A donor in a prolate valley and a magnetic field

The masses along x, y and z are 1, 1 and 5. In effective atomic units H = ½(p_x + A_x)² + ½(p_y + A_y)² + 0.1p_z² − 1/r, with A = 0.25(−y, x, 0) for a field B = 0.5. Enclose E, the second level with L_z = m = −2 and even parity under z → −z, in the 3D continuum.

Bounds are rounded outwards (lower ones down, upper ones up). Gaps and percentages come from the printed numbers.

Without the attraction the spectrum starts at E₀ = 0.25, the lowest Landau level.

Lowering every inverse mass to 0.2 and dropping the harmonic term leaves a Coulomb level with n = 4, so E ≥ −1/(2·0.2·4²) − 0.5 ≥ −0.6563.

To prove E ≥ ε, show that H − ε has at most one negative eigenvalue. For a share t of the kinetic energy, write H − ε = [t(p² + λ²)/2 − 1/r] + W. The bracket is diagonal in the Sturmians, which are Coulomb functions with the common exponent λ and ⟨1/r⟩ = 1. Its entries are tλn − 1, with n = radial nodes + ℓ + 1, so only the first few are negative. W is a sum of squares ‖Xψ‖². Projecting each Xψ on a few Sturmians can only lower it, and leaves a finite matrix (Bazley–Fox).

Take t = 0.2, λ = 0.93 and ε = 0.0135, so that W = 0.4|p_x − ip_y − 0.25i(x − iy)|² + 0.00625(x² + y²) + 0.00001 in this sector, where |X|² means X†X. Drop the last term, which is positive. Let c₁ to c₈ be ψ's coefficients on (nℓ) = 3d, 4d, 5d, 5g, 6d, 6g, 7d, 7g. The bracket is nonnegative on all others, and on these it gives
  −0.442c₁² − 0.256c₂² − 0.07c₃² − 0.07c₄² + 0.116c₅² + 0.116c₆² + 0.302c₇² + 0.302c₈².
Projected on n ≤ 5, the term in |p_x − ip_y − 0.25i(x − iy)|² adds
  0.1134(c₁ − 2.438c₂ + 6.531c₃ − 1.101c₄ − 4.475c₅ + 2.014c₆ + 0.7601c₇ − 0.4429c₈)²
  + 1.094(c₂ + 0.04346c₃ + 0.4291c₄ − 0.5260c₅ + 0.1926c₆ + 0.1147c₇ − 0.06682c₈)².
The term in x² + y² adds
  0.2797(c₁ − (√6/2)c₂ + (√21/7)c₃ − (5√7/42)c₄ − (√14/28)c₅ + (√70/84)c₆)²
  + 0.4196(c₂ − (3√14/7)c₃ + (5√42/189)c₄ + (3√21/14)c₅ − 0.3524c₆ − (√21/21)c₇ + 0.1271c₈)²
  + 0.2424(c₃ − (31√6/52)c₅ + (3√6/13)c₇)²
  + 0.2806(c₄ − (7√10/26)c₆ + (2√55/65)c₈)²
  + 0.05648(c₅ − (2/3)c₇)²
  + 0.1808(c₆ − (√22/11)c₈)².
The sum has the diagonal −0.0489, 2.35, 6.21, 0.590, 3.67, 1.06, 0.504, 0.383. Eliminating c₈ down to c₁ gives the pivots 0.383, 0.496, 0.799, 1.57, 0.402, 0.524, −0.013, 0.226. With only one negative pivot, E ≥ 0.0135.

Now every square is projected on n ≤ N + 1. The upper bound is Rayleigh–Ritz's on n ≤ N, with its own λ, and both are checked in interval arithmetic.
N | functions | λ | t | lower | upper | gap/binding | seconds, given λ
4 | 2 | 1.3 | 0.145 | 0.017 | 0.56 | 3.0 | 0.1
5 | 4 | 1.3 | 0.124 | 0.052 | 0.102 | 0.28 | 0.1
7 | 9 | 1.5 | 0.095 | 0.07046 | 0.0751 | 0.026 | 0.1
9 | 16 | 1.5 | 0.095 | 0.071076 | 0.07164 | 0.0032 | 0.1
12 | 30 | 2 | 0.065 | 0.0711017 | 0.071118 | 9.1e-5 | 0.1
16 | 56 | 2 | 0.065 | 0.07110272 | 0.07110284 | 6.7e-7 | 0.1
The binding energy obeys 0.17889716 ≤ E₀ − E ≤ 0.17889728, and relative gaps use its lower end. The earlier lower bounds fall short of the best upper one by 407% (heaviest mass) and 32% (the worked projection).

At N = 12 and ε = 0.0711017, W = 0.4675|p_x − ip_y − 0.25i(x − iy)|² + 0.00203125(x² + y²) + 0.0675p_z² + 0.0001483. Without the term in |p_x − ip_y − 0.25i(x − iy)|², the bound is −0.20; without x² + y², the bound is 0.048; without p_z², the bound is 0.016.

Keeping only the lowest angular momenta (up to max ℓ + 1 in the projections), at N = 12 and the same λ, with t searched afresh:
max ℓ | its weight in ψ at N = 16 (uncertified) | lower | upper
2 | 0.1777 | 0.013 | 0.41
4 | 0.8076 | 0.07015 | 0.0730
6 | 0.0129 | 0.07099 | 0.07166
8 | 0.0017 | 0.0710974 | 0.071148

The best Ritz function's moments (uncertified) are ⟨1/r⟩ ≈ 0.236, ⟨x² + y²⟩ ≈ 11.0, ⟨z²⟩ ≈ 11.8, ⟨p_x² + p_y²⟩ ≈ 0.821 and ⟨p_z²⟩ ≈ 0.519.

Other levels, bounded the same way:
sector | level | lower | upper | level − E ≥ | ≤
m = 0, even in z | 1 | −0.75831 | −0.75830 | −0.82942 | −0.82940
m = 0, odd in z | 1 | −0.20765 | −0.20762 | −0.27876 | −0.27872
m = −1, even in z | 1 | −0.17157 | −0.17155 | −0.24268 | −0.24265
m = −2, even in z | 1 | −0.05675 | −0.05674 | −0.12786 | −0.12784

Varying B:
B | E₀ | binding at least | at most
0.15 | 0.075 | 0.11769 | 0.11770
0.35 | 0.175 | 0.15823 | 0.15824
0.5 | 0.25 | 0.17889 | 0.17890
0.7 | 0.35 | 0.20047 | 0.20048